Barta bounds for the 5fπ level of NaH¹¹⁺ at R = 2

An electron in ℝ³ has H = −½Δ − 11/r_A − 1/r_B in atomic units, with A and B fixed 2 apart. With ξ = (r_A+r_B)/2 and η = (r_B−r_A)/2, 5fπ is ρe^(iφ)f(ξ)g(η), in cylindrical ρ and φ, where f has one node and g has 2 nodes. We enclose its energy E without any integral.

Bounds are rounded outwards (lower ones down, upper ones up). Gaps come from the printed bounds.

For E = −(1/2)p², 2r_Ar_B(H−E) acts on fg as the sum of
X = −(ξ²−1)∂² − 4ξ∂ + p²(ξ²−1) − 24ξ and Y = −(1−η²)∂² + 4η∂ + p²(1−η²) − 20η.
X's second eigenvalue α and Y's third β grow with p and cancel at 5fπ, so α + β ≥ 0 at some p proves E ≥ −(1/2)p². Barta's inequality, applied between the nodes, keeps them within the ranges of Xf/f and Yg/g for trial functions with the right numbers of nodes. These ratios have poles unless Xf and Yg vanish at the nodes.

From below, take p = 2.395, t = (ξ−1)/(ξ+1) in [0,1), and f = (ξ+1)^(3.011) e^(−2.395ξ)h(t). Then Xf/f has the term (4.79×5.011 − 24)ξ ≥ 0.00269, and the rest is −20.4447 − 12.0771t − [t(1−t)²h″ + (2 − 5.558t − 6.022t²)h′]/h. Put h = (t−0.2943)exp(∫v dt) with v ≈ 0.5366, which makes Xf vanish at 0.2943. That makes the rest
−14.7221 − 1.5299t + 2.7342t² − 0.2880t³,
whose turning and end values are −14.7221 at t = 0, −14.9429 at 0.29 and −13.8058 at 1. Adding the ξ term's 0.00269, α ≥ −14.941.
Put g = (η−0.27)(η−0.797)exp(∫v dη) with v = ℓ + (η−0.27)(η−0.797)(0.019), where ℓ ≈ 2.4840 − 0.0150η has the least degree that makes Yg vanish at 0.27 and 0.797. Then Yg/g = 5.7360 − 20η − 5.7360η² − (1−η²)(6.1555 − 0.1375η + 0.0958η² − 0.0013η³ + 0.0004η⁴) + 4η(2.4881 − 0.0353η + 0.019η²) − (−15.3802 − 9.8282η + 0.1005η² − 0.076η³), the last bracket coming from differentiating the factor (η−0.27)(η−0.797). That is
14.9607 − 0.0818η + 0.0821η² + 0.0158η³ + 0.0954η⁴ − 0.0013η⁵ + 0.0004η⁶,
whose turning and end values are 15.2059 at η = −1, 14.9443 at 0.36 and 15.0713 at 1. So β ≥ 14.944, α + β ≥ 0.003, and E ≥ −(1/2)(2.395)² ≥ −2.869. Here and below, coefficients are shown rounded, but each step and value uses the exact ones.

From above, take p = 2.368, and f = (ξ+1)^(3.0675) e^(−2.368ξ)h(t). Then Xf/f has the term (4.736×5.0675 − 24)ξ ≤ −0.00032, and the rest is −20.6627 − 12.4771t − [t(1−t)²h″ + (2 − 5.337t − 6.135t²)h′]/h. Put h = (t−0.29906)exp(∫v dt) with v ≈ 0.4927, which makes Xf vanish at 0.29906. That makes the rest
−14.9604 − 2.2794t + 2.5226t² − 0.2427t³,
whose turning and end values are −14.9604 at t = 0, −15.5002 at 0.49 and −14.9599 at 1. Adding the ξ term's −0.00032, α ≤ −14.960.
Put g = (η−0.2689)(η−0.7963)exp(∫v dη) with v = ℓ + (η−0.2689)(η−0.7963)(0.0395), where ℓ ≈ 2.4857 − 0.0368η has the least degree that makes Yg vanish at 0.2689 and 0.7963. Then Yg/g = 5.6074 − 20η − 5.6074η² − (1−η²)(6.1420 − 0.3146η + 0.2033η² − 0.0062η³ + 0.0016η⁴) + 4η(2.4942 − 0.0789η + 0.0395η²) − (−15.4750 − 9.7064η + 0.2315η² − 0.158η³)
= 14.9404 − 0.0023η − 0.2158η² + 0.0076η³ + 0.2017η⁴ − 0.0062η⁵ + 0.0016η⁶,
whose turning and end values are 14.9288 at η = −1, 14.8830 at −0.73, 14.9404 at −0.01, 14.8830 at 0.73 and 14.9270 at 1. So β ≤ 14.941, α + β ≤ −0.019, and E ≤ −(1/2)(2.368)² ≤ −2.803.

At p = 2.395, α's floor −14.941 becomes −16.94 with the node 0.2943 at 0.2843 and −15.56 with the node 0.2943 at 0.3043. At p = 2.395, β's floor 14.944 becomes 11.81 with the node 0.27 at 0.22, 7.84 with the node 0.27 at 0.32, −1.13 with the node 0.797 at 0.747, 3.86 with the node 0.797 at 0.847 and 14.913 without the coefficient 0.019. Without (ξ+1)^(3.011), Xf/f would fall like −14.42ξ and give no bound.

Tuning p, the nodes and the polynomials in the two exponents, of the listed degrees in t and η, gives these bounds on E. It starts from a fit to the finite-difference results below. The slack is how far the floors lie under α and β at the true p.
degrees | lower | upper | gap/(−E) | slack under α, β | time
1, 2 | −2.864 | −2.794 | 2.5% | 0.09, 0.03 | 90 ms
1, 3 | −2.862 | −2.806 | 2.0% | 0.09, 0.007 | 90 ms
2, 4 | −2.8529 | −2.8489 | 0.14% | 0.02, 0.002 | 0.1 s
2, 5 | −2.8528 | −2.8493 | 0.12% | 0.02, 0.0004 | 0.1 s
3, 6 | −2.85045 | −2.85014 | 0.011% | 0.0003, 8×10⁻⁵ | 0.1 s
4, 8 | −2.850413 | −2.850399 | 0.00049% | 7×10⁻⁵, 5×10⁻⁶ | 0.1 s
5, 10 | −2.8504045 | −2.8504032 | 4.6×10⁻⁵% | 2×10⁻⁶, <10⁻⁶ | 0.2 s

Finite differences, uncertified, give E ≈ −2.85040 and α = −β ≈ −14.98, with f vanishing at t ≈ 0.296 and g vanishing at η ≈ 0.270 and 0.797.